CH₃⁸⁺ as a triangle with a tail: a two-sided bound from Temple's inequality, with the next level bounded by Sturmians

An electron moves around these fixed nuclei, with positions (x, y, z) in bohr:
  1: charge 6 at (0.001, 0, 0)
  2: charge 1 at (−0.172, 0.1, 0)
  3: charge 1 at (−0.172, −0.1, 0)
  4: charge 1 at (0.206, 0, 0)
E is the ground-state energy. In atomic units, without the constant repulsion between the nuclei, H = −∇²/2 + V, where V is the sum over the nuclei of −(charge)/(distance from the nucleus). Write Δ for ∇².
A variational calculation with many Gaussians gives E ≈ −30.514 (computed). It guides the search, but the proof does not rely on it. The task is to bound E from both sides, without a basis set. Proved bounds are rounded outwards at each step, and the window comes from the printed bounds.

Let E₁ be the next level among states that are even in y and z, as the lowest one is. On these states (H − E)(H − E₁) ≥ 0, as no level lies between. For a trial state with mean ⟨H⟩ < E₁ and variance σ² = ⟨H²⟩ − ⟨H⟩², that gives
  ⟨H⟩ − σ²/(E₁ − ⟨H⟩) ≤ E ≤ ⟨H⟩ (Temple's inequality).
E₁ may be replaced by a proved lower bound that is still above ⟨H⟩, but not by a variational estimate, which is too high. So first bound E₁ from below.

Let T = (k² − ∇²)/2. By the Birman–Schwinger principle, H has as many levels below −k²/2 as −kT⁻¹V has eigenvalues above k. For one nucleus of charge Z, that operator's eigenvalues are Z/n, and its eigenfunctions are the Sturmians of shell n, which are hydrogen-like orbitals that all have the exponent k. Keep the shells n ≤ N on each nucleus, and raise its other eigenvalues to Z/(N + 1). In the inner product ⟨f|T|g⟩, that gives
  −kT⁻¹V ≤ C + F,
where the number C is the sum of Z/(N + 1) over the nuclei, and F is the sum of Z(1/n − 1/(N + 1)) times the projection on each shell that is kept. F has finite rank, so its eigenvalues are those of a small matrix of the Sturmians' overlaps. These are polynomials times exponentials, such as (1 + kR) exp(−kR) for two 1s Sturmians a distance R apart. If C plus F's second largest eigenvalue on these states is at most k, then E₁ ≥ −k²/2. Each step tries one more shell on each group of nuclei, up to N = 3, and keeps the best if it gains enough. Here are the smallest such k, rounded up, as shells are added, where N is listed for the groups of nuclei {1}, {2, 3} and {4}:
  N | size of the matrix | C | k | F's two largest eigenvalues | −k²/2, rounded down
  1, 1, 1 | 3 | 4.500 | 4.86 | 3.877, 0.353 | −11.9
One more step, not shown, raises the bound by less than 5% of its distance from the computed E, so it is not kept. At k = 4.86, the condition was verified in interval arithmetic, which proves E₁ ≥ −11.9.

Terms that are alike share a coefficient, and are written as sums:
  Σ is over all the nuclei
  Σ_A is over nucleus 1
  Σ_C is over nucleus 4
  Σ_K is over the pairs (1, 2) and (1, 3), 0.20 apart
  Σ_L is over the pair (1, 4), 0.21 apart
Inside a sum, a is the electron's distance from the first nucleus and b from the second. So |∇a| = 1 and Δa = 2/a, and c = ∇a·∇b is the cosine of the angle between the directions to the two nuclei. Also r² = x² + y² + z².

Now take ψ = P, with P a combination of Slater-like functions, so that Hψ = VP − ΔP/2. The variance is the mean square of Hψ/ψ − ⟨H⟩, the deviation of the local energy. The tables of regions show where that is large, but do not steer the search. Each round scans a fixed list of functions, with exponents and constants sized from the variational calculation, skipping any that are nearly combinations of those in use. Of the candidates that do not raise ⟨H⟩ too far, it keeps the one that gives the least σ². The others shown are sampled afterwards, favouring a low σ² or ⟨H⟩ but leaving out near-ties with the one kept. These rounds are only computed, and the last state is then treated rigorously.

Using the computed E, draw an exponent at random near 0.9√(−2E), and round it. Start with equal orbitals on all the nuclei, P = Σ(exp(−6.8a)).
Then ⟨H⟩ ≈ −27.1 and σ² ≈ 450. Temple's correction is about 450/15 ≈ 30.

Round 1. The variance comes from these regions:
  region | probability | share of σ² | mean deviation there
  within 0.05 of nucleus 1 | 1% | 16% | −70
  within 0.05 of nucleus 2 or 3 | 2% | 34% | 70
  within 0.05 of nucleus 4 | 1% | 19% | 90
  in between | 80% | 31% | −1
  over 0.3 from every nucleus | 16% | under 0.5% | 0.3
Some of the candidates have these Laplacians:
  f = Σ_L(exp(−5a − 5b)), Δf = Σ_L((−10/a − 10/b + 50 + 50c) exp(−5a − 5b)).
  f = Σ_L(exp(−6.8a)/(0.5 + b)), Δf = Σ_L((−13.6/(a(0.5 + b)) + 46.24/(0.5 + b) − 2/(b(0.5 + b)²) + 13.6c/(0.5 + b)² + 2/(0.5 + b)³) exp(−6.8a)).
  f = Σ_K(exp(−6.8a)/(0.5 + b)), Δf = Σ_K((−13.6/(a(0.5 + b)) + 46.24/(0.5 + b) − 2/(b(0.5 + b)²) + 13.6c/(0.5 + b)² + 2/(0.5 + b)³) exp(−6.8a)).
  f = Σ_A(a² exp(−20a)), Δf = Σ_A((6 − 120a + 400a²) exp(−20a)).
With the coefficients that minimize σ² for each of the 90 candidates, the results include:
  function | its coefficient | ⟨H⟩ | σ²
  Σ_L(exp(−5a − 5b)) | 1.0 | −27.54 | 436
  Σ_L(exp(−6.8a)/(0.5 + b)) | 7.9 | −30.00 | 58.4
  Σ_K(exp(−6.8a)/(0.5 + b)) | 4.9 | −30.30 | 29.6
  Σ_A(a² exp(−20a)) | no gain (meaning under about 1%)
Keep Σ_K(exp(−6.8a)/(0.5 + b)). Rounded, P = Σ(exp(−6.8a)) + 5 Σ_K(exp(−6.8a)/(0.5 + b)).
Then ⟨H⟩ ≈ −30.3 and σ² ≈ 30. Temple's correction is about 30/18 ≈ 1.7.

Round 2. The variance comes from these regions:
  region | probability | share of σ² | mean deviation there
  within 0.05 of nucleus 1 | 3% | 25% | 11
  within 0.05 of nucleus 2 or 3 | 1% | 31% | 21
  within 0.05 of nucleus 4 | under 0.5% | 2% | 5
  in between | 86% | 41% | −0.6
  over 0.3 from every nucleus | 10% | 1% | −1.1
Some of the candidates have these Laplacians:
  f = Σ_K(exp(−1.36a − 5.44b)), Δf = Σ_K((−2.72/a − 10.88/b + 1.8496(17 + 8c)) exp(−1.36a − 5.44b)).
  f = Σ_K(exp(−3.4a − 3.4b)/(a + b)), Δf = Σ_K((−6.8/(a(a + b)) − 6.8/(b(a + b)) + 23.12(1 + c)/(a + b) − 2/(a(a + b)²) − 2/(b(a + b)²) + 13.6(1 + c)/(a + b)² + 4(1 + c)/(a + b)³) exp(−3.4a − 3.4b)).
  f = Σ_K(exp(−6.8a − 3.4b)), Δf = Σ_K((−13.6/a − 6.8/b + 11.56(5 + 4c)) exp(−6.8a − 3.4b)).
  f = Σ_K(a exp(−6.8b)), Δf = Σ_K((2/a − 13.6a/b + 46.24a − 13.6c) exp(−6.8b)).
  f = Σ_K(exp(−6.8a)/(0.2 + b)), Δf = Σ_K((−13.6/(a(0.2 + b)) + 46.24/(0.2 + b) − 2/(b(0.2 + b)²) + 13.6c/(0.2 + b)² + 2/(0.2 + b)³) exp(−6.8a)).
With the coefficients that minimize σ² for each of the 89 candidates, the results include:
  function | its coefficient | ⟨H⟩ | σ²
  Σ_K(exp(−1.36a − 5.44b)) | no gain
  Σ_K(exp(−3.4a − 3.4b)/(a + b)) | −0.35 | −30.46 | 8.00
  Σ_K(exp(−6.8a − 3.4b)) | −8.1 | −30.47 | 8.22
  Σ_K(a exp(−6.8b)) | no gain
  Σ_A(a² exp(−20a)) | 300 | −30.30 | 21.5
  Σ_K(exp(−6.8a)/(0.2 + b)) | −1.5 | −30.46 | 8.55
Keep Σ_K(exp(−3.4a − 3.4b)/(a + b)). Rounded, P = Σ(exp(−6.8a)) + 4.5 Σ_K(exp(−6.8a)/(0.5 + b)) − 0.35 Σ_K(exp(−3.4a − 3.4b)/(a + b)).
Then ⟨H⟩ ≈ −30.46 and σ² ≈ 8.0. Temple's correction is about 8.0/19 ≈ 0.42.

Round 3. The variance comes from these regions:
  region | probability | share of σ² | mean deviation there
  within 0.05 of nucleus 1 | 3% | 24% | 7
  within 0.05 of nucleus 2 or 3 | 1% | 10% | 2
  within 0.05 of nucleus 4 | under 0.5% | 16% | 11
  in between | 86% | 49% | −0.3
  over 0.3 from every nucleus | 10% | 1% | −0.2
Some of the candidates have these Laplacians:
  f = exp(−10√(0.1 + r²)), Δf = (100r²/(0.1 + r²) + 10r²/((0.1 + r²)√(0.1 + r²)) − 30/√(0.1 + r²)) exp(−10√(0.1 + r²)).
  f = Σ_A(a exp(−6.8a)), Δf = Σ_A((2/a − 27.2 + 46.24a) exp(−6.8a)).
  f = Σ_L((a² − b²) exp(−10a)), Δf = Σ_L((−60a + 20b²/a + 100a² − 100b² + 40bc) exp(−10a)).
  f = Σ_C(exp(−20a)), Δf = Σ_C((400 − 40/a) exp(−20a)).
  f = Σ_C(a² exp(−6.8a)), Δf = Σ_C((6 − 40.8a + 46.24a²) exp(−6.8a)).
  f = y² exp(−6.8√(0.03 + r²))/(0.03 + r²), Δf = (2/(0.03 + r²) − 47.6y²/((0.03 + r²)√(0.03 + r²)) − 14y²/(0.03 + r²)² + 46.24r²y²/(0.03 + r²)² + 34r²y²/((0.03 + r²)²√(0.03 + r²)) + 8r²y²/(0.03 + r²)³) exp(−6.8√(0.03 + r²)).
With the coefficients that minimize σ² for each of the 87 candidates, the results include:
  function | its coefficient | ⟨H⟩ | σ²
  exp(−10√(0.1 + r²)) | 33 | −30.487 | 2.43
  Σ_A(a exp(−6.8a)) | 8.0 | −30.453 | 3.63
  Σ_L((a² − b²) exp(−10a)) | 34 | −30.492 | 4.39
  Σ_C(exp(−20a)) | −0.21 | −30.460 | 6.46
  Σ_C(a² exp(−6.8a)) | 3.8 | −30.452 | 7.69
  y² exp(−6.8√(0.03 + r²))/(0.03 + r²) | 0.88 | −30.466 | 7.67
Keep exp(−10√(0.1 + r²)). Rounded, P = Σ(exp(−6.8a)) + 6.5 Σ_K(exp(−6.8a)/(0.5 + b)) − 0.35 Σ_K(exp(−3.4a − 3.4b)/(a + b)) + 33 exp(−10√(0.1 + r²)).
Then ⟨H⟩ ≈ −30.49 and σ² ≈ 2.4. Temple's correction is about 2.4/19 ≈ 0.13.

Round 4. The variance comes from these regions:
  region | probability | share of σ² | mean deviation there
  within 0.05 of nucleus 1 | 3% | 3% | −0.2
  within 0.05 of nucleus 2 or 3 | 1% | 9% | 0.5
  within 0.05 of nucleus 4 | under 0.5% | 3% | −0.8
  in between | 86% | 83% | 0.1
  over 0.3 from every nucleus | 10% | 2% | −0.7
Some of the candidates have these Laplacians:
  f = x exp(−6.8√(0.03 + r²))/(0.03 + r²), Δf = (−34x/((0.03 + r²)√(0.03 + r²)) − 10x/(0.03 + r²)² + 46.24r²x/(0.03 + r²)² + 34r²x/((0.03 + r²)²√(0.03 + r²)) + 8r²x/(0.03 + r²)³) exp(−6.8√(0.03 + r²)).
  f = z² exp(−6.8√(0.03 + r²))/(0.03 + r²), Δf = (2/(0.03 + r²) − 47.6z²/((0.03 + r²)√(0.03 + r²)) − 14z²/(0.03 + r²)² + 46.24r²z²/(0.03 + r²)² + 34r²z²/((0.03 + r²)²√(0.03 + r²)) + 8r²z²/(0.03 + r²)³) exp(−6.8√(0.03 + r²)).
  f = Σ_K(a² exp(−6.8b)), Δf = Σ_K((6 − 13.6a²/b + 46.24a² − 27.2ac) exp(−6.8b)).
With the coefficients that minimize σ² for each of the 86 candidates, the results include:
  function | its coefficient | ⟨H⟩ | σ²
  x exp(−6.8√(0.03 + r²))/(0.03 + r²) | 0.75 | −30.508 | 0.708
  Σ_K(exp(−6.8a − 3.4b)) | −6.0 | −30.503 | 1.06
  Σ_L(exp(−6.8a)/(0.5 + b)) | 3.8 | −30.504 | 0.614
  z² exp(−6.8√(0.03 + r²))/(0.03 + r²) | no gain
  Σ_K(a² exp(−6.8b)) | 1.1 | −30.484 | 2.37
Keep Σ_L(exp(−6.8a)/(0.5 + b)). Rounded, P = Σ(exp(−6.8a)) + 7 Σ_K(exp(−6.8a)/(0.5 + b)) − 0.23 Σ_K(exp(−3.4a − 3.4b)/(a + b)) + 60 exp(−10√(0.1 + r²)) + 4 Σ_L(exp(−6.8a)/(0.5 + b)).
Then ⟨H⟩ ≈ −30.503 and σ² ≈ 0.62. Temple's correction is about 0.62/19 ≈ 0.033.
One more round finds a smaller σ², but it is below the search's preset floor on σ², so that state is not kept, and the search stops.

For the last state kept, integration with interval arithmetic on boxes, with separate bounds at the nuclei and far away, gives −30.5062 ≤ ⟨H⟩ ≤ −30.5006 and σ² ≤ 0.623. Temple's correction is at most 0.623/18.6 ≤ 0.0335, which proves −30.5397 ≤ E ≤ −30.5006, a window of 0.039.